Lattice gas on the compressed body-centred tetragonal lattice, with a hard core, V₄, V₅ and V₆

The infinite compressed body-centred tetragonal lattice consists of the integer points (x, y, z) with all three coordinates even or all odd, with metric R² = 2x² + 2y² + z². Each site has an occupation n = 0 or 1, and H = Σ V nᵢnⱼ, counting each pair once, with couplings labelled by symmetry class. No two particles may form a pair of class 1, 2 or 3.

class | R² | example | pairs per site
1 | 4 | (0,0,0) to (0,0,2) | 1
2 | 5 | (0,0,0) to (1,1,1) | 4
3 | 8 | (0,0,0) to (2,0,0) | 2
4 | 12 | (0,0,0) to (2,0,2) | 4
5 | 13 | (0,0,0) to (1,1,3) | 4
6 | 16 | (0,0,0) to (2,2,0), Δz = 0 | 2

Bound the least energy per site E₀ at each density θ from 0 to close packing, for (V₄, V₅, V₆) = (3, −3, −2), (5, 2, −4), (5, 5, 4), (10, −8, 3), (3, −2, 3) and (5, 4, 5).

With spatial averages θ = ⟨n⟩ and P = ⟨nᵢnⱼ⟩, the energy per site is E = 4V₄P₄ + 4V₅P₅ + 2V₆P₆. An inequality that holds in every state of a small cluster can be averaged over all the cluster's symmetry images. That makes it a linear constraint on these moments in any configuration, periodic or not. Below, a, b, c, … are the values on a cluster's sites, in order, and brackets give the classes of their pairs. Coexisting domains of two structures attain the chord between their points (θ, E). Kanamori's method proves a chord to be E₀ by writing E minus the chord as a sum of nonnegative terms.

For (3, −3, −2), E = 12P₄ − 12P₅ − 4P₆. A search of periodic cells suggests these structures, with moments (θ, P₄, P₅, P₆):
I: the empty lattice; (0, 0, 0, 0); E = 0
II: particles only where 3x + 3y + 2z ≡ 0 mod 12 (6-site cell, space group Cmmm); (1/6, 0, 1/12, 1/6); E = −5/3
III: particles only where x + y + z ≡ 0 mod 4 (4-site cell, space group I4/mmm); (1/4, 1/4, 0, 1/4); E = 2

On the pair a (0,0,0), b (2,2,0) [in class 6], L₁ = ⟨a(1−b)⟩ = θ − P₆ ≥ 0.
On the tetrahedron a (0,0,0), b (2,0,0), c (1,−1,1), d (1,1,3) [ab, ac, bc excluded; cd in class 4; ad, bd in 5], the integer N = a+b+c−d has ⟨N⟩ = 2θ and ⟨N²⟩ = 4θ − 2P₄ − 4P₅, so N(N−1) ≥ 0 gives L₂ = θ − P₄ − 2P₅ ≥ 0.
Chord I–II is exact, as E + 10θ = 4L₁ + 6L₂ + 18P₄ ≥ 0.
On the octahedron a (0,0,0), b (2,0,0), c (1,−1,1), d (1,1,1), e (0,0,2), f (2,0,2) [ab, ac, ad, ae, bc, bd, bf, cd, ce, cf, de, df, ef excluded; af, be in 4], N = a+b+c+d+e+f has ⟨N⟩ = 6θ and ⟨N²⟩ = 6θ + 4P₄, so (N−1)(N−2) ≥ 0 gives L₃ = 1 − 6θ + 2P₄ ≥ 0.
Chord II–III is exact, as E − (44θ − 9) = 4L₁ + 6L₂ + 9L₃ ≥ 0.
Also 1/4 − θ = (1/2)L₂ + (1/4)L₃ + P₅, so III is close-packed.

So at chemical potential μ the ground state has θ = 1/6 for −10 < μ < 44. A linear program at fixed θ also bounds E₀, starting from the range that the one-site moment leaves each term alone (Fréchet's inequalities). The table gives its bound at the θ of II and III as larger clusters are admitted, and the worst gap there, relative to |E| = 2 of III.

θ | 1/6 | 1/4 | gap
each term alone (Fréchet) | −8/3 | −4 | 300%
plus L on ≤ 4 sites | −5/3 | −5/2 | 225%
plus L on ≤ 6 sites | −5/3 | 2 | 0

For (5, 2, −4), E = 20P₄ + 8P₅ − 8P₆. The candidates are:
I: θ = 0, E = 0
IV: particles only where 2x + 2y + z ≡ 0 mod 8 (8-site cell, space group I4/mmm); (1/8, 0, 0, 1/8); E = −1
II: θ = 1/6, E = −2/3
III: θ = 1/4, E = 3

Chord I–IV is exact, as E + 8θ = 8L₁ + 20P₄ + 8P₅ ≥ 0.
On a (1,−1,−1), b (1,1,−1), c (0,0,0), d (2,0,0), e (1,−1,1), f (1,1,1), g (0,0,2), k (2,0,2) [ab, ac, ad, ae, bc, bd, bf, cd, ce, cf, cg, de, df, dk, ef, eg, ek, fg, fk, gk excluded; af, be, ck, dg in 4; ag, ak, bg, bk in 5], N = a+b+c+d+e+f+g+k has ⟨N⟩ = 8θ and ⟨N²⟩ = 8θ + 8P₄ + 8P₅, so (N−1)(N−2) ≥ 0 gives L₄ = 1 − 8θ + 4P₄ + 4P₅ ≥ 0.
Chord IV–II is exact, as E − (8θ − 2) = 8L₁ + 2L₄ + 12P₄ ≥ 0.
Chord II–III is exact, as E − (44θ − 8) = 8L₁ + 6L₃ + 2L₄ ≥ 0.
So θ = 1/8 for −8 < μ < 8 and θ = 1/6 for 8 < μ < 44.

For (5, 5, 4), E = 20P₄ + 20P₅ + 8P₆. The candidates are:
I: θ = 0, E = 0
V: particles only at (0,0,0), with periods (0,0,4), (2,2,2), (2,−2,2) (8-site cell, space group I4/mmm); (1/8, 0, 0, 0); E = 0
VI: particles only where x − 4y + z ≡ 0 mod 12 (6-site cell, space group P-1); (1/6, 1/24, 1/24, 0); E = 5/3
III: θ = 1/4, E = 7

Chord I–V is exact, as E = 20P₄ + 20P₅ + 8P₆ ≥ 0.
Chord V–VI is exact, as E − (40θ − 5) = 5L₄ + 8P₆ ≥ 0.
On the octahedron a (1,1,−1), b (0,0,0), c (2,0,0), d (0,2,0), e (2,2,0), f (1,1,1) [ab, ac, ad, ae, af, bc, bd, bf, ce, cf, de, df, ef excluded; be, cd in 6], N = a+b+c+d+e+f has ⟨N⟩ = 6θ and ⟨N²⟩ = 6θ + 4P₆, so (N−1)(N−2) ≥ 0 gives L₅ = 1 − 6θ + 2P₆ ≥ 0.
Chord VI–III is exact, as E − (64θ − 9) = 5L₄ + 4L₅ ≥ 0.
So θ = 1/8 for 0 < μ < 40 and θ = 1/6 for 40 < μ < 64. At θ = 1/4 the linear program's bound, with Fréchet's inequalities always kept, drops from 7 to 5 without L₅. No other single L matters there.

For (10, −8, 3), E = 40P₄ − 32P₅ + 6P₆. The candidates are:
I: θ = 0, E = 0
VII: particles only where x − y − 4z ≡ 0 mod 12 (6-site cell, space group C2/m); (1/6, 0, 1/12, 1/12); E = −13/6
VIII: particles only at (0,0,0), (3,1,1), (1,3,1), (−2,2,2), (1,1,3), (3,3,3), with periods (4,0,4), (0,4,4), (0,4,−4) (32-site cell, space group I4₁/amd); (3/16, 1/16, 1/16, 1/16); E = 7/8
III: θ = 1/4, E = 23/2

On the tetrahedron a (0,0,0), b (2,0,0), c (0,2,0), d (1,1,3) [ab, ac excluded; ad, bd, cd in 5; bc in 6], N = a+b+c−d has ⟨N⟩ = 2θ and ⟨N²⟩ = 4θ − 6P₅ + 2P₆, so N(N−1) ≥ 0 gives L₆ = θ − 3P₅ + P₆ ≥ 0.
Chord I–VII is exact, as E + 13θ = 7L₂ + 6L₆ + 47P₄ ≥ 0.
On a (0,0,0), b (2,0,0), c (0,2,0), d (2,2,0), e (1,−1,1), f (−1,1,1), g (1,1,1), k (0,0,2), l (2,0,2), m (0,2,2), o (−1,1,3), p (1,1,3), add these lines, whose means follow the arrows:
  2d + c − (e + f + g + k + l + m + o) → −4θ
  ep + fp + go − (ck + dl + dm) → 0, in class 4
  −(ap + bp + co + cp) − 2dp → −6P₅
  ef + lm → 2P₆
  2eo − 2dk → 0, in a further class 7, with R² = 20
  em + fl + lo − (ce + de + df) → 0, in a further class 8, with R² = 21
Over 70 allowed states the least sum is −1, so L₇ = 1 − 4θ − 6P₅ + 2P₆ ≥ 0.
Chord VII–VIII is exact, as E − (146θ − 53/2) = 7L₂ + (47/2)L₃ + 3L₇ ≥ 0.
Chord VIII–III is exact, as E − (170θ − 31) = 16L₂ + 28L₃ + 3L₅ ≥ 0.
So θ = 1/6 for −13 < μ < 146 and θ = 3/16 for 146 < μ < 170. At θ = 1/4 the linear program's bound drops from 23/2 to 53/6 without L₂ and 10 without L₅. No other single L matters there.

For (3, −2, 3), E = 12P₄ − 8P₅ + 6P₆. The candidates are:
I: θ = 0, E = 0
IX: particles only where 5x + y − 2z ≡ 0 mod 16 (8-site cell, space group C2/m); (1/8, 0, 1/32, 0); E = −1/4
VII: θ = 1/6, E = −1/6
VIII: θ = 3/16, E = 5/8
III: θ = 1/4, E = 9/2

On a (0,0,0), b (2,0,0), c (0,2,0), d (2,2,0), e (1,1,3) [ab, ac, bd, cd excluded; ae, be, ce, de in 5; ad, bc in 6], N = a+b+c+d−e has ⟨N⟩ = 3θ and ⟨N²⟩ = 5θ − 8P₅ + 4P₆, so N(N−1) ≥ 0 gives L₈ = θ − 4P₅ + 2P₆ ≥ 0.
Chord I–IX is exact, as E + 2θ = 2L₈ + 12P₄ + 2P₆ ≥ 0.
On a (1,1,−1), b (0,0,0), c (2,0,0), d (0,2,0), e (2,2,0), f (1,−1,1), g (−1,1,1), k (1,1,1), l (0,0,2), m (2,0,2), o (0,2,2), p (2,2,2), r (1,1,3), add:
  e + p − (b + c + d + f + g + k + l + m + o) → −7θ
  2(af + ag + fr + gr) + bm + bo + cl + dl → 12P₄
  −2(ap + er) → −4P₅
  2fg + be + cd + lp + mo → 6P₆
  co + dm − (bp + el) → 0, in class 7
  cg + df + fo + gm − (ef + eg + fp + gp) → 0, in class 8
Over 87 allowed states the least sum is −1, so L₉ = 1 − 7θ + 12P₄ − 4P₅ + 6P₆ ≥ 0.
Chord IX–VII is exact, as E − (2θ − 1/2) = (3/2)L₈ + (1/2)L₉ + 6P₄ ≥ 0.
Chord VII–VIII is exact, as E − (38θ − 13/2) = L₃ + (5/2)L₄ + 3L₇ ≥ 0.
Chord VIII–III is exact, as E − (62θ − 11) = 4L₂ + 8L₃ + 3L₅ ≥ 0.
So θ = 1/8 for −2 < μ < 2, θ = 1/6 for 2 < μ < 38 and θ = 3/16 for 38 < μ < 62. At θ = 1/4 the linear program's bound drops from 9/2 to 23/6 without L₂ and 3 without L₅. No other single L matters there.

For (5, 4, 5), E = 20P₄ + 16P₅ + 10P₆. The candidates are:
I: θ = 0, E = 0
V: θ = 1/8, E = 0
VI: θ = 1/6, E = 3/2
VIII: θ = 3/16, E = 23/8
III: θ = 1/4, E = 15/2

Chord I–V is exact, as E = 20P₄ + 16P₅ + 10P₆ ≥ 0.
On a (1,1,−1), b (0,0,0), c (2,0,0), d (0,2,0), e (2,2,0), f (1,−1,1), g (−1,1,1), k (1,1,1), l (3,1,1), m (1,3,1), o (0,0,2), p (2,0,2), r (0,2,2), s (2,2,2), add:
  −(b + c + d + e + f + g + l + m + o + p + r + s) − 2(a + k) → −16θ
  af + ag + al + am + bp + br + co + cs + do + ds + ep + er → 12P₄
  ao + ap + ar + as → 4P₅
  fg + fl + gm + lm → 4P₆
Over 117 allowed states the least sum is −2, so L₁₀ = 1 − 8θ + 6P₄ + 2P₅ + 2P₆ ≥ 0.
Chord V–VI is exact, as E − (36θ − 9/2) = (7/2)L₄ + L₁₀ + 8P₆ ≥ 0.
On a (0,0,−2), b (2,0,−2), c (0,2,−2), d (2,2,−2), e (1,−1,−1), f (−1,1,−1), g (1,1,−1), k (3,1,−1), l (0,0,0), m (2,0,0), o (0,2,0), p (2,2,0), r (1,−1,1), s (−1,1,1), t (1,1,1), u (3,1,1), v (0,0,2), w (2,0,2), β (0,2,2), γ (2,2,2), add:
  4(c + d + β + γ) − 2(g + o + p + t) − 3(f + k + s + u) − 6(e + l + m + r) → −28θ
  3(ft + gs + gu + kt) + 2(et + gr) − 4(cp + do + oγ + pβ) → 0, in class 4
  −4(at + bt + ct + dt + gv + gw + gβ + gγ) → −32P₅
  4(ef + ek + rs + ru) + 2(lp + mo) → 20P₆
  4(es + eu + fr + kr) − 4(cm + dl + lγ + mβ) → 0, in class 7
  3(fm + kl + lu + ms) + 2(eo + ep + or + pr) − (fp + ko + ou + ps) − 4(ck + df + sγ + uβ) → 0, in class 8
Over 675 allowed states the least sum is −6, so L₁₁ = 3 − 14θ − 16P₅ + 10P₆ ≥ 0.
Chord VI–VIII is exact, as E − (66θ − 19/2) = 5L₄ + (15/4)L₅ + (1/4)L₁₁ ≥ 0.
Chord VIII–III is exact, as E − (74θ − 11) = 2L₃ + 4L₄ + 5L₅ ≥ 0.
So θ = 1/8 for 0 < μ < 36, θ = 1/6 for 36 < μ < 66 and θ = 3/16 for 66 < μ < 74. At θ = 1/4 the linear program's bound drops from 15/2 to 11/2 without L₅. No other single L matters there.

The searches whose results were kept took 2 s, with candidate clusters and inequalities already listed.